The lowest S° level of three bosons on a centre of charge 18: Temple's bound with correlated Gaussians

Three identical spinless bosons of unit mass and charge −1 move around a fixed charge Z = 18. In the continuum and in atomic units, H = Σᵢ(pᵢ²/2 − 18/rᵢ) + Σᵢ<ⱼ 1/rᵢⱼ. The sector S° has L = 0 and odd parity, with multiplets at E₁ ≤ E₂ ≤ …. Enclose E₁.

Bounds and ranges are rounded outwards (lower ends down, upper ends up), with c, η and U − E₁ rounded up, and ρ − U down. The tables' gaps and shares come from the printed numbers.

Without repulsion S° begins with 2p3p4p and 2p3d4d at −68.625. With hydrogenic orbitals of charge ζ, the repulsion in 2p3p4p S° is, in Slater integrals, F⁰(2p,3p) − F²(2p,3p)/5 − G⁰(2p,3p) + G²(2p,3p)/5 + F⁰(2p,4p) − F²(2p,4p)/5 − G⁰(2p,4p) + G²(2p,4p)/5 + F⁰(3p,4p) − F²(3p,4p)/5 − G⁰(3p,4p) + G²(3p,4p)/5 ≈ (0.09394 − 2022/390625 − 0.009909 + 0.002265 + 1457/26244 − 13/6561 − 560/177147 + 8.008×10⁻⁴ + 0.04749 − 0.003290 − 0.004428 + 0.001061)ζ ≤ 0.1732ζ. So E₁ ≤ (61/288)(ζ² − 36ζ) + 0.1732ζ, or −65.542 at ζ = 17.59. Temple's inequality needs a proved ρ ≤ E₂ above the trial energy U, and −68.625 falls 3.1 short of this one. Bazley's inequality 1/r₁₂ ≥ P(P r₁₂ P)⁻¹P gives solvable Hamiltonians below H, where P projects on pairs from a set of hydrogenic and compact Slater-type orbitals. All omitted orbitals of each l are lowered to the first of them (marked ≥) and feel no repulsion, so the lowest state that uses one is infinitely degenerate, and caps every bound.
orbitals | states | cap (core + omitted orbitals) | E₁ ≥ | E₂ ≥
no repulsion | – | – | −68.625 | −68.625
2p–4p, 3d–4d | 4 | Pᵉ + ≥5p at −63.628 | −65.819 | −65.410
2p–7p, 3d–7d | 80 | 2p + ≥4f, ≥4f at −60.750 | −65.728 | −65.313
2p–7p, 3d–7d + 9 compact | 294 | 2p + ≥4f, ≥4f at −60.750 | −65.613 | −65.191
2p–7p, 3d–7d, 4f–5f + 25 compact | 1464 | Pᵉ + ≥8p at −59.592 | −65.605 | −65.136
We take ρ = −65.136.

Let ψ be a normalized sum of Gaussians exp(−Σ aᵢⱼ rᵢ·rⱼ) times u·(v × w), with u, v and w linear in the rᵢ, projected on S°. Put U = ⟨H⟩, R = (H − U)ψ and σ = ‖R‖. No spectrum lies between E₁ and ρ, so ⟨(H − E₁)(H − ρ)⟩ ≥ 0, which is Temple's E₁ ≥ U − σ²/(ρ − U). Gaussians lack cusps, so it can pay to discount R at high momenta. Inserting a weight 1/(H + c) > 0 replaces σ² by (ρ + c)⟨R,(H + c)⁻¹R⟩. Split H into kinetic and potential energy, T + V. In this sector H ≥ −65.605, so a dilation gives 0.92T + V ≥ −65.605/0.92. Hence H + c ≥ 0.08(T + 40) for c = 74.51 ≥ 0.08 × 40 + 65.605/0.92. As (ρ + c)/0.08 ≤ 118, the weighted bound is E₁ ≥ U − 118η/(ρ − U), for any η ≥ ⟨R,(T + 40)⁻¹R⟩. In ball arithmetic, with gaps relative to a binding energy of about 8.54:
Gaussians | U | ρ − U | σ² | Temple | η | weighted | its gap | seconds
1 | −61.89 | not positive | 554 | no bound | 2.44 | no bound | – | 0.03
5 | −65.553 | 0.417 | 39.3 | −159.8 | 0.0216 | −71.67 | 72% | 0.2
20 | −65.6005 | 0.464 | 3.98 | −74.18 | 0.00214 | −66.145 | 6.4% | 1.5
60 | −65.603740 | 0.467 | 0.481 | −66.64 | 8.19×10⁻⁵ | −65.6245 | 0.24% | 5.4
150 | −65.6038351 | 0.467 | 0.0382 | −65.6857 | 5.86×10⁻⁶ | −65.60532 | 0.017% | 18
350 | −65.60384054 | 0.467 | 0.00707 | −65.6190 | 8.74×10⁻⁷ | −65.604062 | 0.0026% | 84

To get η, use 1/(T + 40) ≤ 2.61 Σ t·exp(−tT) over t = 0.01, 0.001, …. For three of the bases, here is ⟨R,exp(−tT)R⟩ with its rounded share of the sum. At all smaller t it's replaced by σ².
t | five Gaussians | 60 Gaussians | 350 Gaussians
0.01 | 0.282 (34%) | 9.93×10⁻⁴ (32%) | 1.26×10⁻⁵ (38%)
0.001 | 2.83 (34%) | 0.0125 (40%) | 1.44×10⁻⁴ (43%)
10⁻⁴ | 21.8 (26%) | 0.0633 (20%) | 4.58×10⁻⁴ (14%)
10⁻⁵ | – | 0.208 (6.6%) | 0.00111 (3.3%)
the rest | 39.3 (5.3%) | 0.481 (1.7%) | 0.00707 (2.3%)

The last bound loses 118 × 8.74×10⁻⁷/0.467 = 2.21×10⁻⁴, where Temple's loses 0.00707/0.467 = 0.0151. Down the ladder the residual's effective kinetic energy σ²/η runs 230, 1800, 1900, 5900, 6500, 8100, against ⟨T⟩ ≈ 65.6. The earlier U lie 1.5, 2.4, 1.6, 1.2 and 0.93 times their η above the last U, whereas the bound has to allow for an error of 253η. The weighted bound first beats the comparison's −65.605 at 350 Gaussians. With ρ = −68.625 there would be no bound. Choosing the share of T and c afresh, the last gap would be 0.0060% with ρ = −65.410, 0.0041% with ρ = −65.313, 0.0029% with ρ = −65.191 and 0.0026% if ρ reached −65.130, a separate upper bound on E₂.

Thus −65.604062 ≤ E₁ ≤ −65.60384054, with the lower bound from the weighted column at 350 Gaussians. Only a core of unnatural parity couples with a free boson to S°. The S° continuum starts at the lowest Pᵉ level of two bosons, which a separate calculation puts in [−57.05906, −57.05905]. So E₁ is bound by 8.54478 to 8.54502. By Eckart, at most (U − E₁)/(ρ − E₁) ≤ 2.22×10⁻⁴/0.468 ≤ 4.8×10⁻⁴ of ψ's weight is in other levels. Uncertified, ψ has ⟨rᵢ⟩ = 0.7810, ⟨rᵢⱼ⟩ = 1.277, ⟨1/rᵢ⟩ = 2.4845 and ⟨1/rᵢⱼ⟩ = 0.9844, so ⟨V⟩ = −54 × 2.4845 + 3 × 0.9844 ≈ −131.2.

The same method at other charges:
Z | ρ without repulsion | ρ with Bazley's | Gaussians | U | η | weighted
4 | −3.3889 | −2.6973 | 350 | −2.771848233 | 6.55×10⁻⁸ | −2.77185190
6 | −7.625 | −6.531 | 350 | −6.663866202 | 9.27×10⁻⁸ | −6.66387520
10 | −21.181 | −19.287 | 350 | −19.53247365 | 1.75×10⁻⁷ | −19.5324939